What an optimal T2′ certificate looks like

Example 1: ethenethiol with its C1–C2 bond stretched to 1.50 Å, in 6-31G

Ethenethiol (C₂H₄S, SMILES C=CS, with its heavy atoms numbered from the left), with its C1–C2 bond stretched from 1.32 to 1.50 Å. Its nuclei are fixed at these points, in Å:
C1 0.351 −1.754 0
C2 −0.537 −0.544 0
S 0.004 1.123 0
H4 1.426 −1.678 0
H5 −0.066 −2.745 0
H6 −1.613 −0.606 0
H7 1.309 0.856 0
We keep 18 electrons in 32 localized RHF/6-31G orbitals, and freeze 14 core electrons. Filled in Hartree–Fock: 1 = σ(C1–C2), 2 = πz(C1–C2), 3 = σ(C1–H4), 4 = σ(C1–H5), 5 = σ(C2–S), 6 = σ(C2–H6), 7 = sp(S), 8 = pz(S), 9 = σ(S–H7). Empty: 10 = σ*(C1–C2), 11 = πz*(C1–C2), 12 = σ*(C1–H4), 13 = σ*(C1–H5), 14 = σ*(C2–S), 15 = σ*(C2–H6), 16 = σ*(S–H7). Outer (empty, and beyond the valence shells): 17–20 = s, px, py, pz on C1; 21–24 = s, px, py, pz on C2; 25–28 = s, px, py, pz on S; 29 = s on H4; 30 = s on H5; 31 = s on H6; 32 = s on H7.

H is the Hamiltonian in these orbitals, defined by its integrals rounded to doubles, and E₀ is its lowest singlet energy, in this finite basis and not the continuum. Energies are in millihartree, measured from the Hartree–Fock energy, rounded to −475.44039 hartree. Hartree–Fock means the solution that our iterations reach, which need not be the lowest. Bounds are proved, rounding errors included, and other numbers are only computed. The bounds are rounded outwards, and the windows between them come from the printed numbers. A solve can stop short of its optimum, usually by under 0.1 millihartree, so two solves of the same program can differ slightly.

A lower bound L comes from a semidefinite program that writes H − L as a sum of squares, plus terms that vanish at this electron number and spin. The P, Q and G conditions supply the squares O†O in which O is a sum of terms a_p a_q (P), of terms a†_p a†_q (Q), or of terms a†_p a_q and a constant (G). The T2′ condition supplies (C + u)†(C + u) + (C + v)(C + v)†, whose three-body parts cancel. Here C is a sum of cubic terms a†_p a_q a_r, and u and v are sums of single annihilators. We use the doublet part of T2′, in which C has spin ½ and is a sum of terms E_pq a_r, where E_pq = a†_p↑ a_q↑ + a†_p↓ a_q↓. The dual program minimizes the energy over one- and two-electron density matrices that give the vanishing terms a zero mean and no allowed square a negative one. No real state need have these relaxed density matrices. A square's mean is a quadratic form in its coefficients, so each condition says that this form's matrix has no negative eigenvalue. To write it, we normal-order the terms with respect to Hartree–Fock, and count distinct products of spin-orbital operators as orthonormal.

An upper bound comes from a trial state, for which we try two or more choices of orbitals and starting point, suggested by a rough solve with T2′, and keep the most promising. Apart from the bound, we compute the state's second-order perturbation correction, from a random sample of its terms if there are too many to sum. After the rough solve, each solve starts near the trial state's density matrices or from an earlier solution, so a relaxed value that hardly affects the lower bound can stay too close to the trial state's.

A selected-CI trial state of about 2 million determinants in localized orbitals gives E₀ ≤ −287.0, and second-order perturbation theory would lower its energy by 2.7. P, Q and G give E₀ ≥ −382.4, so the window between the bounds is 95.4 wide. Adding T2′ gives E₀ ≥ −292.7, a window of 5.7.

Where the energy is. The pair energy of two occupied orbitals is the mean of the terms of H that move an electron from each into the empty orbitals.
pair (a selection) | in the trial state | relaxed, with P, Q and G | relaxed, with T2′ too
1,1: σ(C1–C2), σ(C1–C2) | −13.7 | −20.2 | −14.1
1,2: σ(C1–C2), πz(C1–C2) | −24.0 | −29.1 | −24.4
2,2: πz(C1–C2), πz(C1–C2) | −31.6 | −34.7 | −31.8
3,3: σ(C1–H4), σ(C1–H4) | −18.2 | −24.1 | −18.6
4,4: σ(C1–H5), σ(C1–H5) | −18.2 | −24.0 | −18.5
5,5: σ(C2–S), σ(C2–S) | −13.2 | −17.9 | −13.4
6,6: σ(C2–H6), σ(C2–H6) | −18.1 | −24.6 | −18.5
9,9: σ(S–H7), σ(S–H7) | −17.3 | −20.5 | −17.5

Where the slack is. The certificate isn't unique, since a conserved quantity such as N̂ times an annihilator can be moved between C and u and v. We move all of those out of C, which makes its coefficients traceless. A block's weight is the sum of its squared coefficients, its rank counts its orthogonal squares that weigh over 1 millihartree, and its slack is the mean of its squares in the trial state. The slacks add up to the window, apart from rounding. A spin multiplet of squares counts once in the rank, and in full in the weight. With T2′, the ranks can depend on how many squares our solver starts with, and need not be what the optimum requires. With P, Q and G alone:
block | rank | weight | slack
singlet P | 262 | 15000 | 9.17
triplet P | 194 | 26000 | 8.28
singlet Q | 27 | 2200 | 6.78
triplet Q | 4 | 280 | 1.03
singlet G | 211 | 31000 | 52.08
triplet G | 119 | 15000 | 18.01
With T2′:
block | rank | weight | slack
singlet P | 105 | 6900 | 0.09
triplet P | 75 | 4500 | 0.01
singlet Q | 5 | 360 | 0.06
triplet Q | 0 | under 1 | 0.00
singlet G | 23 | 2300 | 0.65
triplet G | 10 | 220 | 0.00
T2′ | 35 | 40000 | 4.84

Dressed annihilators. The Hartree–Fock state is annihilated by a_s if s is empty and by a†_s if s is filled. So call a_s the leading term of s, in u if s is empty and in v if it is filled. Let Z be the Gram matrix of the T2′ squares' coefficients, shared equally between the two spins, and let W be its block on the leading terms. Column s of Z W⁻¹ defines a square τ_s with the coefficient 1 on the leading term of s and 0 on the other leading terms. With no repulsion, W could be f − μ on the empty orbitals and μ − f on the filled ones, for the Fock matrix f and a Fermi level μ. The table compares them, for the valence orbitals and one outer orbital of each type. It then gives, in thousandths, the trial state's mean of the leading term's square alone (n_s or 1 − n_s, for one spin), its mean of τ_s, and the mean of τ_s at the relaxed density matrices of P, Q and G, where a negative value is a violation. We start the solver with each W_ss near |f_ss − μ|. We stop it once the bound has settled, so a W_ss that hardly affects the bound can still be well off its optimal value.
orbital (a selection) | f_ss | W_ss | leading term alone | τ_s | τ_s, relaxed
1 σ(C1–C2) | −779 | 453 | 18.1 | 0.48 | −12.8
2 πz(C1–C2) | −362 | 126 | 68.8 | 1.12 | −1.7
3 σ(C1–H4) | −702 | 408 | 14.4 | 0.36 | −8.5
4 σ(C1–H5) | −699 | 408 | 14.3 | 0.35 | −8.1
5 σ(C2–S) | −757 | 463 | 17.7 | 0.45 | −11.9
6 σ(C2–H6) | −729 | 431 | 14.4 | 0.38 | −9.2
7 sp(S) | −664 | 400 | 10.0 | 0.35 | −8.0
8 pz(S) | −396 | 152 | 12.4 | 0.74 | −2.3
9 σ(S–H7) | −721 | 459 | 15.1 | 0.25 | −6.7
10 σ*(C1–C2) | 630 | 466 | 16.3 | 0.33 | −8.3
11 πz*(C1–C2) | 180 | 87 | 67.8 | 1.13 | −18.4
12 σ*(C1–H4) | 647 | 495 | 10.9 | 0.18 | −3.6
13 σ*(C1–H5) | 652 | 501 | 10.7 | 0.18 | −3.5
14 σ*(C2–S) | 359 | 240 | 18.3 | 0.47 | −9.5
15 σ*(C2–H6) | 627 | 478 | 11.0 | 0.19 | −3.5
16 σ*(S–H7) | 357 | 259 | 15.5 | 0.30 | −4.4
17 outer s(C1) | 1086 | 952 | 1.3 | 0.06 | −0.7
18 outer px(C1) | 932 | 806 | 1.7 | 0.07 | −0.5
25 outer s(S) | 531 | 453 | 3.5 | 0.10 | −0.7
26 outer px(S) | 511 | 442 | 1.8 | 0.08 | −0.4
29 outer s(H4) | 862 | 722 | 1.4 | 0.06 | −0.1

Off the diagonal:
orbitals (a selection) | f_st | W_st
7,9 (occupied) | −173 | 157
5,7 (occupied) | −165 | 144
5,6 (occupied) | −123 | 107
5,9 (occupied) | −118 | 101
13,30 (empty) | 405 | 335
15,31 (empty) | 404 | 335
16,32 (empty) | 311 | 262
10,19 (empty) | −147 | −117

Double excitations. If the state has the amplitude t on the excitation i↑ j↓ → a↑ b↓, then to first order τ_a needs the term −t E_bj a_i and τ_i the term t E_jb a_a, in order to vanish on it. First-order perturbation theory with the diagonal of f gives t = −(ai|bj)/Δ, where Δ = f_aa + f_bb − f_ii − f_jj. The trial state's counterpart is ⟨a†_a↑ a†_b↓ a_j↓ a_i↑⟩.
i,j → a,b (a selection) | (ai|bj) | Δ | first-order t | trial state | coefficient in τ_a | in τ_i
1,1 → 10,10: σ(C1–C2), σ(C1–C2) → σ*(C1–C2), σ*(C1–C2) | 151 | 2818 | −0.054 | −0.067 | 0.066 | −0.062
1,2 → 10,11: σ(C1–C2), πz(C1–C2) → σ*(C1–C2), πz*(C1–C2) | 112 | 1951 | −0.057 | −0.059 | 0.068 | −0.063
2,1 → 10,11: πz(C1–C2), σ(C1–C2) → σ*(C1–C2), πz*(C1–C2) | 24 | 1951 | −0.012 | −0.030 | 0.021 | −0.030
2,2 → 11,11: πz(C1–C2), πz(C1–C2) → πz*(C1–C2), πz*(C1–C2) | 140 | 1084 | −0.129 | −0.206 | 0.216 | −0.220
2,5 → 11,14: πz(C1–C2), σ(C2–S) → πz*(C1–C2), σ*(C2–S) | −43 | 1658 | 0.026 | 0.026 | −0.029 | 0.029
2,8 → 11,11: πz(C1–C2), pz(S) → πz*(C1–C2), πz*(C1–C2) | −6 | 1118 | 0.005 | 0.033 | −0.042 | 0.027
3,3 → 12,12: σ(C1–H4), σ(C1–H4) → σ*(C1–H4), σ*(C1–H4) | 158 | 2698 | −0.059 | −0.079 | 0.071 | −0.063
3,3 → 29,29: σ(C1–H4), σ(C1–H4) → outer s(H4), outer s(H4) | 73 | 3128 | −0.023 | −0.026 | 0.025 | −0.021
4,4 → 30,30: σ(C1–H5), σ(C1–H5) → outer s(H5), outer s(H5) | 73 | 3106 | −0.024 | −0.026 | 0.023 | −0.020
5,5 → 14,14: σ(C2–S), σ(C2–S) → σ*(C2–S), σ*(C2–S) | 132 | 2232 | −0.059 | −0.078 | 0.076 | −0.076
6,6 → 15,15: σ(C2–H6), σ(C2–H6) → σ*(C2–H6), σ*(C2–H6) | 158 | 2712 | −0.058 | −0.079 | 0.071 | −0.062
7,7 → 14,14: sp(S), sp(S) → σ*(C2–S), σ*(C2–S) | 43 | 2046 | −0.021 | −0.027 | 0.025 | −0.035
7,7 → 16,16: sp(S), sp(S) → σ*(S–H7), σ*(S–H7) | 46 | 2042 | −0.023 | −0.030 | 0.032 | −0.036
8,8 → 25,25: pz(S), pz(S) → outer s(S), outer s(S) | 38 | 1854 | −0.020 | −0.026 | 0.028 | −0.018
8,8 → 28,28: pz(S), pz(S) → outer pz(S), outer pz(S) | 62 | 1872 | −0.033 | −0.040 | 0.040 | −0.016
9,9 → 16,16: σ(S–H7), σ(S–H7) → σ*(S–H7), σ*(S–H7) | 141 | 2156 | −0.065 | −0.095 | 0.084 | −0.088

Other terms. These are the largest coefficients of E_pq a_r in some of the τ_s. Before each we give the integral (sr|pq), to which its product with a†_s contributes.

τ_9, led by σ(S–H7):
p,q,r | (sr|pq) | coefficient
32,32,9: outer s(H7), outer s(H7), σ(S–H7) | 481 | −0.18
32,32,16: outer s(H7), outer s(H7), σ*(S–H7) | −141 | 0.16
32,16,32: outer s(H7), σ*(S–H7), outer s(H7) | −76 | 0.13
16,16,9: σ*(S–H7), σ*(S–H7), σ(S–H7) | 544 | −0.11
16,32,9: σ*(S–H7), outer s(H7), σ(S–H7) | 119 | −0.09
32,16,16: outer s(H7), σ*(S–H7), σ*(S–H7) | −54 | 0.09
9,16,16: σ(S–H7), σ*(S–H7), σ*(S–H7) | 141 | −0.09
9,9,9: σ(S–H7), σ(S–H7), σ(S–H7) | 609 | −0.08

τ_11, led by πz*(C1–C2):
p,q,r | (sr|pq) | coefficient
3,3,2: σ(C1–H4), σ(C1–H4), πz(C1–C2) | 116 | 0.23
4,4,2: σ(C1–H5), σ(C1–H5), πz(C1–C2) | 116 | 0.23
12,12,2: σ*(C1–H4), σ*(C1–H4), πz(C1–C2) | 112 | 0.22
13,13,2: σ*(C1–H5), σ*(C1–H5), πz(C1–C2) | 111 | 0.22
11,2,2: πz*(C1–C2), πz(C1–C2), πz(C1–C2) | 140 | 0.22
20,20,2: outer pz(C1), outer pz(C1), πz(C1–C2) | 106 | 0.21
17,17,2: outer s(C1), outer s(C1), πz(C1–C2) | 80 | 0.21
24,24,2: outer pz(C2), outer pz(C2), πz(C1–C2) | −103 | −0.19

τ_16, led by σ*(S–H7):
p,q,r | (sr|pq) | coefficient
9,9,16: σ(S–H7), σ(S–H7), σ*(S–H7) | 544 | 0.14
32,32,16: outer s(H7), outer s(H7), σ*(S–H7) | 467 | 0.14
16,16,16: σ*(S–H7), σ*(S–H7), σ*(S–H7) | 532 | 0.12
32,32,9: outer s(H7), outer s(H7), σ(S–H7) | −141 | −0.11
16,9,9: σ*(S–H7), σ(S–H7), σ(S–H7) | 141 | 0.08
26,16,16: outer px(S), σ*(S–H7), σ*(S–H7) | −55 | −0.08
7,7,7: sp(S), sp(S), sp(S) | −23 | −0.08
7,7,9: sp(S), sp(S), σ(S–H7) | 93 | 0.08

How the squares rebuild H. The term a†_s↑ a†_p↓ a_q↓ a_r↑ has the coefficient (sr|pq) in H. The T2′ squares supply it through products of a cubic term with a single operator from u or v, which can carry any of the four indices, and through products of two cubic terms. Up to rounding, the parts in each row add up to the integral.
integral (a selection) | value | single s | single r | single p | single q | two cubic terms | P | Q and G
(1,2|1,2) | 55 | 18 | 4 | 18 | 4 | 7 | 0 | 4
(1,2|10,11) | 41 | 14 | 7 | 9 | 5 | 6 | 0 | 0
(1,10|1,10) | 151 | 27 | 33 | 27 | 33 | 2 | 2 | 27
(2,4|11,4) | 22 | 0 | 7 | 1 | 9 | 3 | 0 | 1
(3,29|12,29) | −73 | −13 | −22 | 1 | −23 | 2 | −17 | −1
(6,15|6,15) | 158 | 26 | 38 | 26 | 38 | −6 | 18 | 18
(7,8|7,8) | 77 | 10 | 3 | 10 | 3 | −1 | 0 | 51
(7,8|25,28) | 51 | 28 | 9 | 3 | 5 | 4 | 0 | 0
(9,32|16,32) | −76 | −13 | −24 | 0 | −23 | 3 | −19 | 0
(15,31|15,31) | 84 | −5 | −24 | −5 | −24 | −8 | 149 | 1
(16,32|16,32) | 88 | 1 | 3 | 1 | 3 | −4 | 85 | 0

Example 2: ethenethiol with its C2–S bond stretched to 3.65 Å, in 6-31G

The definitions and methods carry over from above, with every symbol now referring to this example.

Ethenethiol (C₂H₄S, SMILES C=CS, with its heavy atoms numbered from the left), with its C2–S bond stretched from 1.75 to 3.65 Å. Its nuclei are fixed at these points, in Å:
C1 −0.039 −2.605 0
C2 −0.821 −1.54 0
S 0.304 1.933 0
H4 1.036 −2.529 0
H5 −0.456 −3.596 0
H6 −1.897 −1.601 0
H7 1.61 1.666 0
We keep 18 electrons in 32 localized RHF/6-31G orbitals, and freeze 14 core electrons. Filled in Hartree–Fock: 1 = σ(C1–C2), 2 = πz(C1–C2), 3 = σ(C1–H4), 4 = σ(C1–H5), 5 = σ(C2–S), 6 = σ(C2–H6), 7 = s(S), 8 = pz(S), 9 = σ(S–H7). Empty: 10 = σ*(C1–C2), 11 = πz*(C1–C2), 12 = σ*(C1–H4), 13 = σ*(C1–H5), 14 = σ*(C2–S), 15 = σ*(C2–H6), 16 = σ*(S–H7). Outer (empty, and beyond the valence shells): 17–20 = s, px, py, pz on C1; 21–24 = s, px, py, pz on C2; 25–28 = s, px, py, pz on S; 29 = s on H4; 30 = s on H5; 31 = s on H6; 32 = s on H7.

Energies are in millihartree, measured from the Hartree–Fock energy, rounded to −475.27620 hartree.

A selected-CI trial state of about 2 million determinants in natural orbitals gives E₀ ≤ −359.9, and second-order perturbation theory would lower its energy by 3.8. P, Q and G give E₀ ≥ −448.9, so the window between the bounds is 89.0 wide. Adding T2′ gives E₀ ≥ −368.2, a window of 8.3.

Where the energy is.
pair (a selection) | in the trial state | relaxed, with P, Q and G | relaxed, with T2′ too
1,1: σ(C1–C2), σ(C1–C2) | −10.2 | −16.7 | −10.7
1,2: σ(C1–C2), πz(C1–C2) | −19.6 | −24.5 | −20.2
2,2: πz(C1–C2), πz(C1–C2) | −27.2 | −29.8 | −27.5
3,3: σ(C1–H4), σ(C1–H4) | −17.5 | −23.7 | −18.1
4,4: σ(C1–H5), σ(C1–H5) | −16.8 | −23.3 | −17.5
5,5: σ(C2–S), σ(C2–S) | −60.9 | −48.1 | −57.1
6,6: σ(C2–H6), σ(C2–H6) | −17.0 | −23.5 | −17.8
9,9: σ(S–H7), σ(S–H7) | −17.4 | −19.8 | −17.8

Where the slack is. With P, Q and G alone:
block | rank | weight | slack
singlet P | 252 | 17000 | 10.36
triplet P | 193 | 28000 | 9.79
singlet Q | 26 | 2100 | 7.16
triplet Q | 3 | 42 | 0.20
singlet G | 186 | 29000 | 43.93
triplet G | 112 | 15000 | 17.40
With T2′:
block | rank | weight | slack
singlet P | 90 | 6300 | 0.22
triplet P | 56 | 3500 | 0.02
singlet Q | 11 | 750 | 0.19
triplet Q | 0 | under 1 | 0.00
singlet G | 39 | 2900 | 0.91
triplet G | 7 | 97 | 0.00
T2′ | 39 | 41000 | 6.88

Dressed annihilators. Here W is nearly singular, so in forming the τ_s we don't count the leading terms of 8 and 14.
orbital (a selection) | f_ss | W_ss | leading term alone | τ_s | τ_s, relaxed
1 σ(C1–C2) | −970 | 442 | 12.9 | 0.54 | −10.5
2 πz(C1–C2) | −453 | 47 | 55.0 | 2.18 | 1.4
3 σ(C1–H4) | −739 | 297 | 14.7 | 0.67 | −8.7
4 σ(C1–H5) | −765 | 322 | 15.1 | 0.77 | −10.9
5 σ(C2–S) | −297 | 22 | 354.3 | 9.70 | −34.5
6 σ(C2–H6) | −794 | 317 | 16.5 | 0.65 | −9.8
7 s(S) | −705 | 215 | 9.5 | 0.84 | −10.2
8 pz(S) | −337 | 3 | 6.4 | – | –
9 σ(S–H7) | −668 | 286 | 15.5 | 0.49 | −6.6
10 σ*(C1–C2) | 793 | 761 | 16.9 | 0.26 | −6.8
11 πz*(C1–C2) | 173 | 209 | 50.8 | 0.93 | −19.2
12 σ*(C1–H4) | 596 | 590 | 15.0 | 0.25 | −4.3
13 σ*(C1–H5) | 585 | 582 | 19.5 | 0.27 | −4.3
14 σ*(C2–S) | 34 | 86 | 314.8 | – | –
15 σ*(C2–H6) | 545 | 540 | 26.8 | 0.29 | −4.9
16 σ*(S–H7) | 396 | 326 | 15.7 | 0.26 | −5.7
17 outer s(C1) | 1034 | 1031 | 1.3 | 0.08 | −0.6
18 outer px(C1) | 849 | 859 | 1.7 | 0.10 | −0.6
25 outer s(S) | 533 | 421 | 3.8 | 0.18 | −1.4
26 outer px(S) | 554 | 466 | 2.2 | 0.18 | −1.0
29 outer s(H4) | 824 | 789 | 1.4 | 0.10 | 0.0

Off the diagonal:
orbitals (a selection) | f_st | W_st
7,9 (occupied) | −206 | 154
1,6 (occupied) | −131 | 109
1,4 (occupied) | −112 | 97
1,3 (occupied) | −105 | 96
12,29 (empty) | 399 | 336
13,30 (empty) | 396 | 327
15,31 (empty) | 383 | 317
16,32 (empty) | 312 | 260

Double excitations.
i,j → a,b (a selection) | (ai|bj) | Δ | first-order t | trial state | coefficient in τ_a | in τ_i
1,1 → 10,10: σ(C1–C2), σ(C1–C2) → σ*(C1–C2), σ*(C1–C2) | 143 | 3526 | −0.041 | −0.047 | 0.046 | −0.044
1,2 → 10,11: σ(C1–C2), πz(C1–C2) → σ*(C1–C2), πz*(C1–C2) | 109 | 2389 | −0.046 | −0.046 | 0.048 | −0.045
2,1 → 10,11: πz(C1–C2), σ(C1–C2) → σ*(C1–C2), πz*(C1–C2) | 27 | 2389 | −0.011 | −0.023 | 0.017 | −0.026
2,2 → 11,11: πz(C1–C2), πz(C1–C2) → πz*(C1–C2), πz*(C1–C2) | 144 | 1252 | −0.115 | −0.169 | 0.158 | −0.116
2,5 → 11,14: πz(C1–C2), σ(C2–S) → πz*(C1–C2), σ*(C2–S) | −43 | 957 | 0.045 | 0.036 | −0.046 | 0.027
2,5 → 14,11: πz(C1–C2), σ(C2–S) → σ*(C2–S), πz*(C1–C2) | −8 | 957 | 0.008 | 0.052 | – | 0.025
3,3 → 12,12: σ(C1–H4), σ(C1–H4) → σ*(C1–H4), σ*(C1–H4) | 157 | 2670 | −0.059 | −0.077 | 0.071 | −0.061
3,3 → 29,29: σ(C1–H4), σ(C1–H4) → outer s(H4), outer s(H4) | 69 | 3126 | −0.022 | −0.024 | 0.022 | −0.017
4,4 → 13,13: σ(C1–H5), σ(C1–H5) → σ*(C1–H5), σ*(C1–H5) | 153 | 2700 | −0.057 | −0.074 | 0.070 | −0.057
4,4 → 30,30: σ(C1–H5), σ(C1–H5) → outer s(H5), outer s(H5) | 68 | 3142 | −0.022 | −0.023 | 0.022 | −0.016
5,5 → 13,14: σ(C2–S), σ(C2–S) → σ*(C1–H5), σ*(C2–S) | −14 | 1213 | 0.012 | 0.063 | 0.006 | 0.106
5,5 → 14,10: σ(C2–S), σ(C2–S) → σ*(C2–S), σ*(C1–C2) | −16 | 1421 | 0.011 | 0.052 | – | 0.084
5,5 → 14,14: σ(C2–S), σ(C2–S) → σ*(C2–S), σ*(C2–S) | 139 | 662 | −0.210 | −0.370 | – | −0.560
5,5 → 14,15: σ(C2–S), σ(C2–S) → σ*(C2–S), σ*(C2–H6) | 22 | 1173 | −0.019 | −0.081 | – | −0.134
6,2 → 11,15: σ(C2–H6), πz(C1–C2) → πz*(C1–C2), σ*(C2–H6) | −18 | 1965 | 0.009 | 0.021 | −0.023 | 0.018
6,6 → 15,15: σ(C2–H6), σ(C2–H6) → σ*(C2–H6), σ*(C2–H6) | 155 | 2678 | −0.058 | −0.074 | 0.067 | −0.064
6,6 → 31,31: σ(C2–H6), σ(C2–H6) → outer s(H6), outer s(H6) | 65 | 3196 | −0.020 | −0.022 | 0.018 | −0.017
7,7 → 16,16: s(S), s(S) → σ*(S–H7), σ*(S–H7) | 51 | 2202 | −0.023 | −0.031 | 0.032 | −0.061
7,7 → 25,25: s(S), s(S) → outer s(S), outer s(S) | 46 | 2476 | −0.019 | −0.021 | 0.021 | −0.024
7,8 → 25,28: s(S), pz(S) → outer s(S), outer pz(S) | 45 | 2153 | −0.021 | −0.024 | 0.027 | −0.017
8,8 → 28,28: pz(S), pz(S) → outer pz(S), outer pz(S) | 68 | 1830 | −0.037 | −0.046 | 0.049 | –
9,7 → 16,16: σ(S–H7), s(S) → σ*(S–H7), σ*(S–H7) | −19 | 2165 | 0.009 | 0.030 | −0.028 | 0.041
9,9 → 16,16: σ(S–H7), σ(S–H7) → σ*(S–H7), σ*(S–H7) | 141 | 2128 | −0.066 | −0.098 | 0.083 | −0.096
9,9 → 32,32: σ(S–H7), σ(S–H7) → outer s(H7), outer s(H7) | 73 | 3242 | −0.023 | −0.022 | 0.025 | −0.018

Other terms.

τ_5, led by σ(C2–S):
p,q,r | (sr|pq) | coefficient
7,7,14: s(S), s(S), σ*(C2–S) | −132 | 1.23
25,25,14: outer s(S), outer s(S), σ*(C2–S) | −82 | 1.12
9,9,14: σ(S–H7), σ(S–H7), σ*(C2–S) | −104 | 1.09
16,16,14: σ*(S–H7), σ*(S–H7), σ*(C2–S) | −100 | 1.06
26,26,14: outer px(S), outer px(S), σ*(C2–S) | −74 | 0.98
28,28,14: outer pz(S), outer pz(S), σ*(C2–S) | −83 | 0.98
8,8,14: pz(S), pz(S), σ*(C2–S) | −112 | 0.96
32,32,14: outer s(H7), outer s(H7), σ*(C2–S) | −56 | 0.93

τ_13, led by σ*(C1–H5):
p,q,r | (sr|pq) | coefficient
4,4,13: σ(C1–H5), σ(C1–H5), σ*(C1–H5) | 633 | 0.07
13,4,4: σ*(C1–H5), σ(C1–H5), σ(C1–H5) | 153 | 0.07
30,30,13: outer s(H5), outer s(H5), σ*(C1–H5) | 493 | 0.06
3,3,4: σ(C1–H4), σ(C1–H4), σ(C1–H5) | 96 | 0.05
30,30,4: outer s(H5), outer s(H5), σ(C1–H5) | −109 | −0.05
30,4,30: outer s(H5), σ(C1–H5), outer s(H5) | −71 | −0.05
13,4,13: σ*(C1–H5), σ(C1–H5), σ*(C1–H5) | −22 | −0.04
12,12,4: σ*(C1–H4), σ*(C1–H4), σ(C1–H5) | 98 | 0.04

How the squares rebuild H.
integral (a selection) | value | single s | single r | single p | single q | two cubic terms | P | Q and G
(1,2|1,2) | 65 | 18 | 2 | 18 | 2 | 7 | 1 | 17
(3,12|3,12) | 157 | 18 | 45 | 18 | 45 | −4 | 14 | 20
(3,29|12,29) | −71 | −11 | −22 | 0 | −24 | 1 | −14 | −1
(6,15|6,15) | 155 | 20 | 40 | 20 | 40 | −3 | 16 | 22
(7,8|7,8) | 90 | 21 | 1 | 21 | 1 | −3 | 0 | 48
(9,32|16,32) | −77 | −8 | −29 | 2 | −33 | 2 | −10 | −1
(15,31|15,31) | 88 | −4 | −11 | −4 | −11 | −4 | 120 | 1
(16,32|16,32) | 89 | −2 | 37 | −2 | 37 | −11 | 31 | 0